Relaxation rate of a birth–death process with pairwise autocatalysis

A count n = 0, 1, 2, … rises by one at rate b(n) = 12 + 0.25n + 0.1n(n − 1) (inflow + division + pairwise autocatalysis) and falls by one at rate d(n) = n + 0.5n(n − 1) (decay + pairwise competition). Bound the generator's gap Δ, with no cut-off on n.

Bounds are rounded outwards (lower ones down, upper ones up), and the constant B in Hardy's inequality is rounded up. Percentages come from the printed bounds.

For any observable f, the differences f(n+1) − f(n) decay under a tridiagonal matrix whose row n is −d(n), a(n) = b(n) + d(n+1), −b(n+1). Constants drop out, so its lowest level is Δ. A positive trial vector with successive ratios v(n) gives Chen's Barta-type bound Δ ≥ inf κ(n), κ = a(n) − d(n)/v(n−1) − b(n+1)v(n).
With v = 1, κ = 0.8n + 0.75, and runs 0.75, 1.55, 2.35, 3.15, 3.95, 4.75, …. Its least value is at n = 0, so Δ ≥ 3/4.

From π(n+1)/π(n) = b(n)/d(n+1), the equilibrium π runs 0.0016, 0.019, 0.077, 0.16, 0.22, 0.21, 0.15, 0.088, 0.044, 0.019, 0.0075, 0.0027, …, with median 5. Hardy's inequality gives Δ ≥ 1/(4B), where B is the largest product of a tail's probability and the resistance Σ1/(πb) between it and the median. From the unrounded π, the largest on each side are 0.261 × 0.780 for n ≤ 3 and 0.163 × 0.721 for n ≥ 7. So Δ ≥ 1/(4 × 0.204) ≥ 1.22.

To force κ ≥ x, take p(n) = b(n+1)v(n) from the pivots p(n) = a(n) − x − b(n)d(n)/p(n−1):
n | b | d | a | p at x = 4.2, rounded down | at 4.3, up
0 | 12 | 0 | 13 | 8.8 | 8.7
1 | 12.25 | 1 | 15.25 | 9.657 | 9.542
2 | 12.7 | 3 | 18.7 | 10.55 | 10.41
3 | 13.35 | 6 | 23.35 | 11.55 | 11.36
4 | 14.2 | 10 | 29.2 | 12.7 | 12.4
5 | 15.25 | 15 | 36.25 | 14.03 | 13.51
6 | 16.5 | 21 | 44.5 | 15.6 | 14.56
7 | 17.95 | 28 | 53.95 | 17.53 | 15.14
8 | 19.6 | 36 | 64.6 | 20.14 | 13.7
9 | 21.45 | 45 | 76.45 | 24.32 | 1.694
10 | 23.5 | 55 | 89.5 | – | −677.7
As p(9) ≥ b(10), continue with v = 1. Then κ(10 + j) − 4.2 ≥ 0.8j + 4.55 ≥ 0, so Δ ≥ 4.2. The pivot −677.7 shows that a finite block has a level at or below 4.3, so Δ ≤ 4.3.

The same two tests, with x optimized:
pivots kept | tail v | Δ ≥ | Δ ≤ | width over the best upper bound | seconds
2 | 1 | 1.48 | 10.5 | 213% | 0.03
5 | 1 | 3.28 | 6.19 | 69% | 0.03
7 | 1 | 3.94 | 4.90 | 23% | 0.03
10 | 1 | 4.211 | 4.300 | 2.1% | 0.03
12 | 1 | 4.2279 | 4.2396 | 0.28% | 0.03
15 | 1 | 4.22976 | 4.23011 | 0.0083% | 0.03
17 | 1 | 4.22981 | 4.22984 | <0.001% | 0.03

So 4.22981 ≤ Δ ≤ 4.22984, a width of under 0.001% of the upper bound. Hardy reaches 29% of that bound, and v = 1 reaches 18%. The test function n has ⟨b⟩/Var n ≈ 15.3/3.40, about 1.06 times that bound (uncertified).